Delsarte–Yudin bounds for 118 particles on the sphere S⁴ with the Yukawa repulsion exp(−2r)/r

N = 118 classical particles lie on the unit sphere in ℝ⁵, and r is the chord between two. The energy E sums exp(−2r)/r over all 6903 pairs, and E₀ is its minimum.

Bounds are rounded outwards (lower ones down, upper ones up). Gaps come from the printed bounds.

Write exp(−2r)/r as f(t), with t = x·y = 1 − r²/2. The zonal polynomials of S⁴ are P₁ = t, P₂ = (5t² − 1)/4, P₃ = (7t³ − 3t)/4, P₄ = (21t⁴ − 14t² + 1)/8, P₅ = (33t⁵ − 30t³ + 5t)/8, P₆ = (429t⁶ − 495t⁴ + 135t² − 5)/64, P₇ = (715t⁷ − 1001t⁵ + 385t³ − 35t)/64, … By the addition theorem, each structure factor S_k = 1 + (1/59) Σ_pairs P_k(t) is a sum of squares. For h = Σ c_k P_k,
E = 6962 c₀ − 59 h(1) + Σ_pairs (f − h) + 59 Σ_(k≥1) c_k S_k,
so E₀ ≥ 6962 c₀ − 59 h(1) if h ≤ f and c₁, c₂, … ≥ 0.

Where should h touch f? The uniform moments are ⟨t^j⟩ = 0, 1/5, 0, 3/35, 0, 1/21, 0, 1/33, 0, … If S₁ to S_m vanished, a particle's 117 partners would have Σ t^j = 118⟨t^j⟩ − 1 = −1, 113/5, −1, 319/35, −1, 97/21, −1, 85/33, −1, … up to j = m. Rule m, the Gauss or Radau quadrature for these sums, puts w partners at each root t of a polynomial. As f's derivatives are nonnegative, its Hermite interpolant there is an h ≤ f. Each has c_k ≥ 0, and proves E₀ ≥ 59 Σ w f. The last column is the rule's own 1 + Σ w P_(m+1)(t), which no real configuration can make negative. All entries are calculated from the unrounded t and w.
m | polynomial | t (w) | f(t) | lower bound | S_(m+1)
1 | 117t + 1 | −0.009 (117) | 0.04112 | 283 | −28
2 | (t + 1)(145t − 27) | −1 (19.21), 0.186 (97.79) | 0.009158, 0.06111 | 362 | −31
3 | 140t² + 5t − 27 | −0.457 (57.26), 0.422 (59.74) | 0.01927, 0.1082 | 446.4 | −12
4 | (t + 1)(189t² − 44t − 27) | −1 (5.61), −0.279 (66.25), 0.512 (45.13) | 0.009158, 0.02551, 0.1403 | 476.3 | −13
5 | 343t³ + 35t² − 137t − 5 | −0.668 (25.72), −0.036 (60.76), 0.602 (30.53) | 0.01420, 0.03902, 0.1881 | 500.1 | −6.0
6 | (t + 1)(231t³ − 42t² − 77t + 6) | −1 (2.11), −0.534 (35.33), 0.076 (54.85), 0.640 (24.7) | 0.009158, 0.01719, 0.04852, 0.2155 | 508.17 | −5.2
7 | 357t⁴ + 105t³ − 203t² − 35t + 12 | −0.789 (11.4), −0.353 (39.47), 0.181 (45.66), 0.666 (20.48) | 0.01203, 0.02265, 0.06045, 0.2390 | 512.37 | −1.1
8 | (t + 1)(198t⁴ + 33t³ − 108t² − 11t + 6) | −1 (0.59), −0.731 (14.35), −0.307 (38.89), 0.201 (43.33), 0.670 (19.84) | 0.009158, 0.01300, 0.02438, 0.06318, 0.2426 | 512.82 | 3.0
At m = 9, 429t⁵ + 1155t⁴ + 30t³ − 630t² − 75t + 35 has a root outside (−1, 1). Rule 8 has S₁₀ = 6.1, S₁₁ = −2.5, S₁₂ = −1.2, S₁₃ = 1.5, S₁₄ = 1.7.

For an explicit h of degree 6, round the nodes to −1, −0.5, −0.5, 0.1, 0.1, 0.6, 0.6 (doubled where h is tangent). Calculated unrounded and shown to 6 decimals, f's divided differences are
order 0: 0.009158, 0.018072, 0.018072, 0.050937, 0.050937, 0.186881, 0.186881
order 1: 0.017828, 0.026891, 0.054775, 0.10423, 0.271889, 0.65148
order 2: 0.018127, 0.046472, 0.082425, 0.335319, 0.759182
order 3: 0.025768, 0.059921, 0.229903, 0.847727
order 4: 0.031048, 0.154529, 0.561658
order 5: 0.077176, 0.370117
order 6: 0.183088
h = 0.009158 + 0.017828(t + 1) + 0.018127(t + 1)(t + 0.5) + 0.025768(t + 1)(t + 0.5)² + 0.031048(t + 1)(t + 0.5)²(t − 0.1) + 0.077176(t + 1)(t + 0.5)²(t − 0.1)² + 0.183088(t + 1)(t + 0.5)²(t − 0.1)²(t − 0.6)
= 0.041633 + 0.082793t + 0.094745t² + 0.060319t³ + 0.129685t⁴ + 0.296882t⁵ + 0.183088t⁶
= 0.080417 + 0.17933 P₁ + 0.211539 P₂ + 0.188692 P₃ + 0.129882 P₄ + 0.071971 P₅ + 0.027314 P₆.
Here f − h = (t + 1)(t + 0.5)²(t − 0.1)²(t − 0.6)² f⁽⁷⁾(ξ)/5040 ≥ 0, h(1) = 0.889145 and E₀ ≥ 507.4.

Rule 8 violates S₁₁ ≥ 0. Linear programs go further, with h ≤ f proved in interval arithmetic.
degree | k > 8 held at S_k ≈ 0 | nearest shells t (w) with w ≥ 0.01, uncertified | lower bound | next S_k ≤ −0.002 (k ≤ 26) | seconds
11 | 11 | −0.282 (36.81), 0.207 (42.39), 0.671 (19.71) | 512.88 | S₁₂ = −2.9 | 0.08
12 | 11, 12 | −0.168 (25.19), 0.224 (39.01), 0.673 (19.41) | 513.01 | S₁₃ = −1.5 | 0.08
13 | 11, 12, 13 | −0.023 (20.41), 0.251 (32.77), 0.674 (19.08) | 513.13 | S₁₈ = −0.068 | 0.09
18 | 11, 12, 13, 18 | −0.026 (20.43), 0.25 (32.92), 0.674 (19.08) | 513.13 | S₂₁ = −0.15 | 0.1
26 | 11, 12, 13, 21 | −0.025 (20.16), 0.25 (32.92), 0.674 (19.08) | 513.13 | – | 0.1

The best of 977 numerical descents has, numerically, 118 inequivalent sites, with t from −0.93 to 0.749. Its verified energy gives 513.13 ≤ E₀ ≤ 514.45. Random positions average 625.8, so the correlation energy (the amount that the upper bound saves) is 111.4. Relative to the correlation energy, the gap is 208% at degree 1, 137% at 2, 61% at 3, 34% at 4, 13% at 5, 5.6% at 6, 1.9% at 7, 1.5% at 8, 1.4% at 11, 1.3% at 12, 1.2% at 13, 1.2% at 18 and 1.2% at 26.

Of the remaining gap of 1.32, Σ (f − h) supplies 60.8% (all shares are uncertified, and from unrounded values). Here the trial's pairs are assigned to the relaxed optimum's nearest shell in t:
r | partners, relaxed | partners, trial | share of gap
0.807 | 19.1 | 19.9 | 49.4%
1.225 | 32.9 | 32.39 | 7.5%
1.432 | 20.2 | 18 | 0.3%
1.597 | 2.65 | 12.56 | under 0.1%
1.658 | 28.0 | 19.17 | 0.2%
1.819 | 8.21 | 8.68 | 0.4%
1.918 | 5.99 | 6.31 | 3.0%
The S_k supply 39.2%, with 10.2% from those that the next table leaves out. Forbidding P_k at degree 26 adds the last column to the relative gap. A 0 means zero within the solvers' tolerance.
k | c_k | relaxed S_k | trial S_k | share of gap | loss
1 | 0.188 | 0 | 4.1×10⁻⁸ | under 0.1% | 347%
2 | 0.234 | 0 | 0.00013 | 0.1% | 181%
6 | 0.0568 | 0 | 0.019 | 4.8% | 10%
7 | 0.0218 | 0 | 0.071 | 6.9% | 3.4%
8 | 0 | 0.077 | 0.77 | 0% | 0
9 | 0 | 4.1 | 3.4 | 0% | 0
10 | 0 | 2.7 | 1.9 | 0% | 0
11 | 0.00607 | 0 | 0.40 | 11.0% | 0.17%
12 | 0.00345 | 0 | 0.40 | 6.2% | 0.22%

No slack term can exceed the gap, so a ground state has every r ≥ 0.26 (by interval bounds on the last f − h; the trial's least is 0.709) and S₁ ≤ 1.32/(59c₁) ≤ 0.12, or |Σx| ≤ 3.8.